Ground-state bootstrap of coupled anharmonic modes

On the whole of ℝ², with ħ = 1, H = ½(p_x² + p_y²) + V and
  V = x² + x⁴ − 0.5y² + 0.25y⁴ + x²y² + 0.1xy² + 0.1y.
Bound the ground energy E₀ on both sides.

Bounds, including derived ones, are rounded outwards (lower ones down, upper ones up). Widths, growth factors and percentages come from the printed numbers, and keep two significant digits.

The partial derivatives of V are
  V_x = 4x³ + 2xy² + 0.1y² + 2x
  V_y = 2x²y + y³ + 0.2xy − y + 0.1
Stationarity, ⟨[H, O]⟩ = 0, gives
  O = xp_x: ⟨p_x²⟩ = 4⟨x⁴⟩ + 2⟨x²y²⟩ + 0.1⟨xy²⟩ + 2⟨x²⟩
  O = yp_y: ⟨p_y²⟩ = 2⟨x²y²⟩ + ⟨y⁴⟩ + 0.2⟨xy²⟩ − ⟨y²⟩ + 0.1⟨y⟩
  O = p_x: 4⟨x³⟩ + 2⟨xy²⟩ + 0.1⟨y²⟩ + 2⟨x⟩ = 0
  O = p_y: 2⟨x²y⟩ + ⟨y³⟩ + 0.2⟨xy⟩ − ⟨y⟩ + 0.1 = 0
So E₀ = ⟨ε⟩, with ε = 3x⁴ + 3x²y² + 0.75y⁴ + 0.25xy² + 2x² − y² + 0.15y.

Every state has ⟨O†O⟩ ≥ 0, and the ground state also has ⟨O†[H, O]⟩ ≥ 0, as O cannot lower its energy. For O = ∂_x + W, with a polynomial W, these are ⟨P⟩ ≥ 0 and ⟨N⟩ ≥ 0, where
  P = xV_x + W² − W_x, N = ½V_xx − 2WV_x + 0.5|∇W|², and likewise in the other variables.

From below:
  O = ∂_x + 2.2x: P₁ = 4x⁴ + 2x²y² + 0.1xy² + 6.84x² − 2.2
  O = ∂_y + 0.1 + 0.6y − 0.2x² − 0.1y²: P₂ = 0.04x⁴ + 2.04x²y² + 1.01y⁴ − 0.24x²y + 0.2xy² − 0.12y³ − 0.04x² − 0.66y² + 0.42y − 0.59
  ε − 0.5P₁ − 0.5P₂ = 0.98x⁴ + 0.98x²y² + 0.245y⁴ + 0.12x²y + 0.1xy² + 0.06y³ − 1.4x² − 0.67y² − 0.06y + 1.395
This equals 0.83 + vᵀGv, where the positive pivots of G's Gaussian elimination show that it is a sum of squares:
  v = (y², xy, x², y, 1), G = [0.245, 0, 0.44, 0.03, −0.36; 0, 0.1, 0, 0.05, 0; 0.44, 0, 0.98, 0.06, −0.7; 0.03, 0.05, 0.06, 0.05, −0.03; −0.36, 0, −0.7, −0.03, 0.565], pivots ≈ 0.25, 0.10, 0.19, 0.021, 0.0091
Hence E₀ ≥ 0.83.

From above:
  O = ∂_x + 2.7x: N₃ = −21.6x⁴ − 10.8x²y² − 0.54xy² − 4.8x² + y² + 4.645
  O = ∂_y + 1.6y: N₄ = −6.4x²y² − 3.2y⁴ − 0.64xy² + x² + 4.7y² + 0.1x − 0.32y + 0.78
  −ε − 0.19N₃ − 0.28N₄ + 0.07V_y = 1.104x⁴ + 0.844x²y² + 0.146y⁴ + 0.14x²y + 0.0318xy² + 0.07y³ − 1.368x² + 0.014xy − 0.506y² − 0.028x − 0.1304y − 1.09395
This equals −1.57 + vᵀGv:
  v = (y², xy, x², y, x, 1), G = [0.146, 0, 0.39, 0.035, 0.009, −0.26; 0, 0.064, 0, 0.0069, −0.025, 0.005; 0.39, 0, 1.104, 0.095, 0, −0.7; 0.035, 0.0069, 0.095, 0.014, 0.002, −0.0652; 0.009, −0.025, 0, 0.002, 0.032, −0.014; −0.26, 0.005, −0.7, −0.0652, −0.014, 0.47605], pivots ≈ 0.15, 0.064, 0.062, 0.0048, 0.010, 0.0084
Hence E₀ ≤ 1.57.

Give weight 1 to x and y and weight 2 to each momentum. Both conditions, for all O up to a total weight, and stationarity, for products of two such O, form a semidefinite program in the moments. Its least and greatest ⟨H⟩ bound E₀, and its duals are checked exactly. The width between the bounds is relative to the zero-point energy, E₀ − min V ≈ 1.55.

constraints | free moments | lower | upper | width | seconds
⟨V⟩ with position moments only | 14 | −0.3539 | none | — | 0.01
weight 2, without ⟨O†[H, O]⟩ ≥ 0 | 11 | 0.92 | none | — | 0.02
weight 2 (8 operators) | 15 | 0.92 | 1.54 | 0.40 | 0.02
weight 3 (16 operators) | 33 | 1.1925 | 1.247 | 0.035 | 0.08
weight 4 (30 operators) | 50 | 1.196721 | 1.19754 | 5.3×10⁻⁴ | 0.4
weight 5 (50 operators) | 83 | 1.19674375 | 1.19674480 | 6.8×10⁻⁷ | 2
weight 6 (80 operators) | 113 | 1.19674383 | 1.19674384 | 6.5×10⁻⁹ | 11

Trial states give E₀ ≤ 1.2021 (Hartree product) and E₀ ≤ 1.19674384 (44 oscillator states a variable). The bootstrap's upper bound passes the first at weight 4.

With constraints left out at weight 4, each bound's distance from the opposite end of the best interval, [1.19674383, 1.19674384], grows by the factor in brackets:

restriction | lower | upper
momenta appear in no product | 1.1872 (×420) | 1.52 (×410)
⟨O†O⟩ only without momenta | 0.94 (×11000) | 1.260 (×79)
⟨O†[H, O]⟩ ≥ 0 only to weight 3, stationarity kept | 1.1928 (×170) | 1.247 (×63)
⟨O†O⟩ only to weight 3 | 1.1934 (×150) | 1.216 (×24)
no O of weight 4 acts on y | 1.1934 (×150) | 1.243 (×58)

The same constraints bound other means. The further columns are uncertified.

mean of | certified at weight 4 | a loose optimum at weight 2, without ⟨O†[H, O]⟩ ≥ 0 | Hartree product state
x | [−0.00936, −0.00925] | −0.013 | −0.010
y | [−0.1292, −0.1262] | −0.049 | −0.12
x² | [0.21446, 0.21465] | 0.23 | 0.21
y² | [0.5709, 0.5731] | 0.87 | 0.57
xy | [0.002037, 0.002079] | 0.0017 | 0.0013
x⁴ | [0.13093, 0.13116] | 0.13 | 0.13
p_x² | [1.17790, 1.17833] | 1.08 | 1.18

The covariance of x and y is in [0.000827, 0.000912], so they are correlated. A Gaussian with variances 0.21 and 0.51, centred at (−0.01, −0.11), gives E₀ ≤ 1.2244, above the best upper bound by 1.8% of the zero-point energy. The harmonic approximation min V + ½Σω, with min V ≈ −0.354 and ω ≈ 1.51, 2.05, gives 1.426, which is provably too high.